Charge transfer with three strictly correlated electrons on 9 sites of a square lattice

A finite lattice model has three electrons, at most one per site. The sites are A (0,0), B (0,1), C (1,1), D (2,1), E (0,2), F (1,2), G (2,2), H (1,3), J (2,3):

  A
  B C D
  E F G
    H J

The gate-screened pair energy 200(1/r − 1/√(r² + 36)) is rounded to w = 167, 109, 68, 58, 41, 34, 27 at squared distances r² = 1, 2, 4, 5, 8, 10, 13. For 0 ≤ x ≤ 0.6 the mean occupations are ρ = A 0.8 − x, B 0.4, C 0.6 − x, D 0.6 − x, E 0.1 + x, F 0.3, G x, H x, J 0.2. A plan is a mixture of configurations (lists of occupied sites) with these means, and V(x) is the least mean repulsion of any plan.

The pair energies are
    B   C   D   E   F   G   H   J
A 167 109  58  68  58  41  34  27
B     167  68 167 109  58  58  41
C         167 109 167 109  68  58
D              58 109 167  58  68
E                 167  68 109  58
F                     167 167 109
G                         109 167
H                             167

Lower bounds. For a potential u on the sites, let c be the least of repulsion minus summed u over the 84 configurations. Averaging over a plan gives V(x) ≥ c + Σ u_i ρ_i(x), a line of slope u_E + u_G + u_H − u_A − u_C − u_D. Each u below is optimal at the stated x, and a configuration that attains c is in brackets.
1. At x = 0, u = (147, 208, 249, 140, 92, 140, 65, 17, 0) has c = 293 − 495 = −202 (ABD) and Σuρ = 485.4 − 362x, so V ≥ 283.4 − 362x.
2. At x = 0.6, u = (0, 116, 75, 14, 177, 184, 75, 109, 34) has c = 177 − 252 = −75 (AEG) and Σuρ = 179.5 + 272x, so V ≥ 104.5 + 272x.
3. Lines 1 and 2 cross at x ≈ 0.28, where u = (54, 126, 126, 27, 85, 119, 24, 17, 0) has c = 211 − 197 = 14 (ACH) and Σuρ = 229.6 − 81x, so V ≥ 243.6 − 81x.
4. Lines 1 and 3 cross at x ≈ 0.14, where u = (109, 181, 174, 72, 92, 122, 65, 17, 0) has c = 266 − 355 = −89 (ABG) and Σuρ = 353 − 181x, so V ≥ 264 − 181x.
5. Lines 2 and 3 cross at x ≈ 0.39, where u = (10, 75, 119, 27, 85, 167, 65, 65, 0) has c = 211 − 194 = 17 (ACH) and Σuρ = 184.2 + 59x, so V ≥ 201.2 + 59x.
6. Lines 1 and 4 cross at x ≈ 0.11, where u = (129, 201, 194, 92, 92, 122, 65, 17, 0) has c = 293 − 422 = −129 (ABD) and Σuρ = 401 − 241x, so V ≥ 272 − 241x.
7. Lines 3 and 4 cross at x ≈ 0.20, where u = (58, 130, 130, 31, 89, 119, 24, 17, 0) has c = 211 − 205 = 6 (ACH) and Σuρ = 239.6 − 89x, so V ≥ 245.6 − 89x.
8. Lines 3 and 5 cross at x ≈ 0.30, where u = (10, 75, 119, 27, 85, 163, 61, 61, 0) has c = 211 − 190 = 21 (ACH) and Σuρ = 183 + 51x, so V ≥ 204 + 51x.
9. Lines 2 and 5 cross at x ≈ 0.45, where u = (0, 75, 109, 48, 123, 205, 96, 96, 21) has c = 177 − 219 = −42 (AEG) and Σuρ = 202.2 + 158x, so V ≥ 160.2 + 158x.
10. Lines 1 and 6 cross at x ≈ 0.09, where u = (140, 201, 242, 140, 92, 133, 65, 17, 0) has c = 293 − 481 = −188 (ABD) and Σuρ = 470.7 − 348x, so V ≥ 282.7 − 348x.
11. Lines 5 and 9 cross at x ≈ 0.41, where u = (0, 68, 109, 48, 109, 191, 89, 89, 21) has c = 177 − 198 = −21 (AEG) and Σuρ = 193.8 + 130x, so V ≥ 172.8 + 130x.
12. Lines 2 and 9 cross at x ≈ 0.49, where u = (0, 75, 109, 48, 136, 218, 109, 109, 34) has c = 177 − 245 = −68 (AEG) and Σuρ = 210 + 197x, so V ≥ 142 + 197x.

Upper bounds. At both ends, and wherever the highest line changes, a plan attains it:
x = 0: 0.2 ABD + 0.2 ACD + 0.2 ACJ + 0.2 BDF + 0.1 ACE + 0.1 ACF costs 0.2·293 + 0.2·334 + 0.2·194 + 0.2·286 + 0.1·286 + 0.1·334 = 283.4.
Lines 1 and 10, x = 0.7/14 = 0.05: 0.25 BDF + 0.2 ACJ + 0.15 ABD + 0.15 ACE + 0.1 ACD + 0.05 ACG + 0.05 ACH + 0.05 ADF costs 0.25·286 + 0.2·194 + 0.15·293 + 0.15·286 + 0.1·334 + 0.05·259 + 0.05·211 + 0.05·225 = 265.3.
Lines 10 and 6, x = 10.7/107 = 0.1: 0.3 BDF + 0.2 ACJ + 0.1 ABD + 0.1 ACE + 0.1 ACG + 0.1 ACH + 0.1 ADE costs 0.3·286 + 0.2·194 + 0.1·293 + 0.1·286 + 0.1·259 + 0.1·211 + 0.1·184 = 247.9.
Lines 6 and 4, x = 8/60 = 2/15: 0.3 BDF + 1/6 ACJ + 1/6 ADE + 2/15 ACH + 1/15 ABG + 1/15 ACE + 1/15 ACG + 1/30 BCJ costs 0.3·286 + (1/6)·194 + (1/6)·184 + (2/15)·211 + (1/15)·266 + (1/15)·286 + (1/15)·259 + (1/30)·266 = 3598/15.
Lines 4 and 7, x = 18.4/92 = 0.2: 0.3 BDF + 0.2 ACH + 0.2 AEG + 0.1 ACJ + 0.1 ADE + 0.1 BCJ costs 0.3·286 + 0.2·211 + 0.2·177 + 0.1·194 + 0.1·184 + 0.1·266 = 227.8.
Lines 7 and 3, x = 2/8 = 0.25: 0.3 BDF + 0.25 AEG + 0.2 ACH + 0.05 ACJ + 0.05 AEJ + 0.05 BCJ + 0.05 BDH + 0.05 CEJ costs 0.3·286 + 0.25·177 + 0.2·211 + 0.05·194 + 0.05·153 + 0.05·266 + 0.05·184 + 0.05·225 = 223.35.
Lines 3 and 8, x = 39.6/132 = 0.3: 0.3 AEG + 0.2 ACH + 0.2 BDF + 0.1 BDH + 0.1 BFJ + 0.1 CEJ costs 0.3·177 + 0.2·211 + 0.2·286 + 0.1·184 + 0.1·259 + 0.1·225 = 219.3.
Lines 8 and 5, x = 2.8/8 = 0.35: 0.3 AEG + 0.15 BDH + 0.15 BFJ + 0.1 ACH + 0.1 BDF + 0.1 CEH + 0.05 AFJ + 0.05 CEG costs 0.3·177 + 0.15·184 + 0.15·259 + 0.1·211 + 0.1·286 + 0.1·286 + 0.05·194 + 0.05·286 = 221.85.
Lines 5 and 11, x = 28.4/71 = 0.4: 0.3 AEG + 0.2 BDH + 0.2 BFJ + 0.1 AFH + 0.1 CEG + 0.1 CEH costs 0.3·177 + 0.2·184 + 0.2·259 + 0.1·259 + 0.1·286 + 0.1·286 = 224.8.
Lines 11 and 9, x = 12.6/28 = 0.45: 0.3 AEG + 0.2 BFJ + 0.15 BGH + 0.15 CEH + 0.1 DEH + 0.05 AFH + 0.05 BDF costs 0.3·177 + 0.2·259 + 0.15·225 + 0.15·286 + 0.1·225 + 0.05·259 + 0.05·286 = 231.3.
Lines 9 and 12, x = 18.2/39 = 7/15: 0.3 AEG + 0.2 BFJ + 2/15 BGH + 2/15 DEH + 0.1 CEH + 1/15 BFH + 1/30 AFH + 1/30 CEG costs 0.3·177 + 0.2·259 + (2/15)·225 + (2/15)·225 + 0.1·286 + (1/15)·334 + (1/30)·259 + (1/30)·286 = 3509/15.
Lines 12 and 2, x = 37.5/75 = 0.5: 0.3 AEG + 0.2 BFJ + 0.1 BFH + 0.1 BGH + 0.1 CEH + 0.1 DEH + 0.1 EGH costs 0.3·177 + 0.2·259 + 0.1·334 + 0.1·225 + 0.1·286 + 0.1·225 + 0.1·286 = 240.5.
x = 0.6: 0.4 EGH + 0.2 BFJ + 0.1 AEG + 0.1 AEH + 0.1 BEG + 0.1 BFH costs 0.4·286 + 0.2·259 + 0.1·177 + 0.1·211 + 0.1·293 + 0.1·334 = 267.7.
Mixing neighbouring plans attains it in between, so V is exact throughout. Its greatest sag below its end-to-end chord is 56.25, and relative to that the largest gap was 70% with 2 lines, 23% with 3 or 4, 7.0% with 5 to 8, 1.8% with 9 or 10 and 1.5% with 11.

At a kink two potentials are optimal, so their difference stops a combination of counts n from fluctuating:
x | slope | in every optimal plan
0.05 | −362 → −348 | n(ABCF) = 2
0.1 | −348 → −241 | 48n(CD) + 11n(AF) = 59
2/15 | −241 → −181 | n(ABCD) = 2
0.2 | −181 → −89 | 51n(HJ) + 48n(EF) + 10n(DG) + 7n(C) = 58, and also n(AB) = 1
0.25 | −89 → −81 | n(FGHJ) = 1
0.3 | −81 → 51 | 44n(FH) + 37n(G) − 7n(C) − 44n(A) − 51n(B) = −7, and also n(ADJ) = 1
0.35 | 51 → 59 | n(FGH) = 1
0.4 | 59 → 130 | 34n(AC) + 31n(B) + 3n(DJ) = 34, and also n(ABC) = 1
0.45 | 130 → 158 | 2n(EF) + n(BGH) = 3
7/15 | 158 → 197 | n(ABCD) = 1
0.5 | 197 → 272 | 75n(BE) + 34n(AHJ) = 109
For any bias b between −81 and 51, V(x) − bx is least at x = 0.3.